Two-sided bounds on the ionization energies of thioketene

Thioketene, H₂CCS, is planar (yz), with C–C′–S in that order along the twofold axis z. It has C–H = 1.09 Å, C–C′ = 1.31 Å, C′–S = 1.56 Å and ∠HCC′ = 121°. Ĥ is the Coulomb Hamiltonian of 8 electrons (22 more are frozen) in 9 orbitals: 9a₁² 2b₁² 3b₂² 3b₁² of Hartree–Fock (RHF) in cc-pVDZ, and the lowest 5 of the 6 virtual combinations closest to the STO-3G space. Its rounded integrals define a finite-basis problem, not the continuum one. Energies are in eV, with totals counted from E(RHF) = −474.381 Eh. The Fock levels are 9a₁ −15.91 (65% on S), 2b₁ −13.58 (46% on C′), 3b₂ −11.51 (65% on S), 3b₁ −8.88 (56% on S), 4b₂ 3.94 (58% on C′), 4b₁ 7.44 (49% on C′), 10a₁ 12.61 (46% on S), 11a₁ 16.58 (51% on H) and 5b₂ 19.34. Percentages are uncertified weights of orbitals on sets of like atoms and, below, of vectors in excitations i → a of the RHF determinant (only the largest are listed).

ψ is the lowest of 1386 ¹A₁ states (in C₂v). Bound the vertical ionization energies I₁ ≤ I₂ ≤ …, counted within each symmetry, to ²B₁, ²B₂ and ²A₁ states of H₂CCS⁺ in the same orbitals, with trial spaces of up to n + 1 holes and n particles (1h, 2h1p, …) and sharp floors under higher levels. Bounds are rounded outwards. Widths are taken from the printed bounds; other table entries, intermediate steps and diagnostics use unrounded values.

As exceptions, the intervals for I + ε and comparisons between bounds come from the printed numbers. In the tables, the Ritz value θ₁ is an upper bound, and so is rounded up.

A converged Temple bound fixes ψ's energy at −1.6881. Counted from there, Ritz values θ_j are upper bounds on I_j. Let W be the Gram matrix of their residuals, with W₁₁ = σ₁². Let β_m be level m + 1, rounded down after an untimed diagonalization and proved by a Cholesky factorization, so that I_(m+1) ≥ β_m. If θ_m < β_m, the eigenvalues of the m×m matrix θ_j δ_jk − W_jk/√((β_m − θ_j)(β_m − θ_k)) are lower bounds on I₁ to I_m (Lehmann; Temple for m = 1).

²B₁ has 1524 states, beginning with 91% 3b₁ hole, 75% 2b₁ hole, 84% 3b₂ 3b₁ → 4b₂ and 47% 3b₁² → 4b₁, and β₁ = 12.16, β₂ = 14.19 and β₃ = 15.67. The bare 3b₁ hole has θ = 8.884 + 1.688, and 31% of its variance is from 2h1p terms; its largest part is 15% 9a₁ 3b₂ 3b₁ → 4b₂ 10a₁. At 3h2p, θ₁ = 8.570, θ₂ = 12.341, W₁₁ = 5.464, W₂₂ = 6.785 and |W₁₂| = 0.7973. Temple gives I₁ ≥ 8.570 − 5.464/(12.16 − 8.570) ≈ 7.04. For m = 2 the diagonal is 8.570 − 5.464/5.620 = 7.60 and 12.341 − 6.785/1.849 = 8.67, and the coupling 0.7973/√(5.620×1.849) = 0.247, so I₁ ≥ 7.54 and I₂ ≥ 8.72.
space | size | ms | θ₁ | σ₁ | I₁ ≥ (m = 1) | I₁ ≥ (m = 2) | I₁ ≥ (m = 3) | I₂ without β₁
1h | 2 | 3 | 10.58 | 7.62 | −26.00 | – | – | ≤ 15.27
2h1p | 24 | 3 | 9.66 | 6.11 | −5.27 | −24.22 | −39.78 | [1.71, 13.33]
3h2p | 162 | 4 | 8.58 | 2.34 | 7.04 | 7.54 | 1.55 | [8.72, 12.35]
4h3p | 550 | 15 | 8.50 | 1.42 | 7.94 | 8.12 | 8.20 | [11.51, 12.21]
5h4p | 1080 | 99 | 8.464 | 0.384 | 8.423 | 8.437 | 8.442 | [12.133, 12.162]
6h5p | 1418 | 220 | 8.4617 | 0.0824 | 8.4597 | 8.4604 | 8.4606 | [12.1577, 12.1607]
At 4h3p, m = 3 is 1.9 times as tight as Temple. At 3h2p, m = 3 is 4.6 times looser than Temple.

²B₂ has 1524 states, beginning with 91% 3b₂ hole, 86% 3b₁² → 4b₂, 95% 2b₁ 3b₁ → 4b₂ and 75% 3b₂ 3b₁ → 4b₁, and β₁ = 13.20, β₂ = 15.26 and β₃ = 17.47. The bare 3b₂ hole has θ = 11.511 + 1.688, and 16% of its variance is from 2h1p terms; its largest part is 15% 2b₁² 3b₂ → 4b₁². At 3h2p, Temple gives I₁ ≥ 11.689 − 1.890²/(13.20 − 11.689) ≈ 9.32.
space | size | ms | θ₁ | σ₁ | I₁ ≥ (m = 1) | I₁ ≥ (m = 2) | I₁ ≥ (m = 3)
1h | 1 | 2 | 13.20 | 6.21 | – | – | –
2h1p | 21 | 4 | 12.69 | 5.30 | −42.16 | −17.26 | 3.71
3h2p | 156 | 4 | 11.69 | 1.89 | 9.32 | 5.74 | 8.17
4h3p | 552 | 15 | 11.63 | 0.925 | 11.08 | 11.37 | 11.47
5h4p | 1077 | 100 | 11.6139 | 0.188 | 11.5916 | 11.6042 | 11.6078
6h5p | 1417 | 220 | 11.6135 | 0.0352 | 11.6126 | 11.6131 | 11.6132
At 2h1p, m = 3 is 6.1 times as tight as Temple. At 3h2p, m = 2 is 2.5 times looser than Temple.

²A₁ has 1524 states, beginning with 91% 9a₁ hole, 85% 3b₁² → 10a₁, 66% 9a₁ 3b₁ → 4b₁ and 86% 9a₁ 3b₂ → 4b₂, and β₁ = 20.47, β₂ = 21.85 and β₃ = 22.34. The bare 9a₁ hole has θ = 15.907 + 1.688, and 16% of its variance is from 2h1p terms; its largest part is 15% 9a₁ 3b₂² → 4b₂². At 2h1p, Temple gives I₁ ≥ 17.043 − 5.554²/(20.47 − 17.043) ≈ 8.04.
space | size | ms | θ₁ | σ₁ | I₁ ≥ (m = 1) | I₁ ≥ (m = 2) | I₁ ≥ (m = 3)
1h | 1 | 3 | 17.60 | 6.72 | 1.87 | – | –
2h1p | 21 | 5 | 17.05 | 5.55 | 8.04 | – | –
3h2p | 156 | 5 | 15.85 | 2.36 | 14.64 | −7.95 | –
4h3p | 552 | 22 | 15.75 | 1.21 | 15.43 | 15.50 | 15.51
5h4p | 1077 | 130 | 15.714 | 0.260 | 15.699 | 15.702 | 15.703
6h5p | 1417 | 230 | 15.7125 | 0.0346 | 15.7122 | 15.7122 | 15.7123
At 5h4p, m = 3 is 1.4 times as tight as Temple. At 3h2p, m = 2 is 20 times looser than Temple.

The best bounds, including those from β, compare with Koopmans' theorem (ε is the Fock level, as rounded) as follows, for the distinct tabulated levels enclosed to within 2 eV:
state | largest part | I | width/I | Koopmans' −ε | I + ε
1 ²B₁ | 91% 3b₁ hole | [8.4606, 8.4617] | 0.013% | 8.88 | [−0.4194, −0.4183]
1 ²B₂ | 91% 3b₂ hole | [11.6132, 11.6135] | 0.0026% | 11.51 | [0.1032, 0.1035]
2 ²B₁ | 75% 2b₁ hole | [12.16, 12.1607] | 0.0058% | 13.58 | [−1.4200, −1.4193]
1 ²A₁ | 91% 9a₁ hole | [15.7123, 15.7125] | 0.0013% | 15.91 | [−0.1977, −0.1975]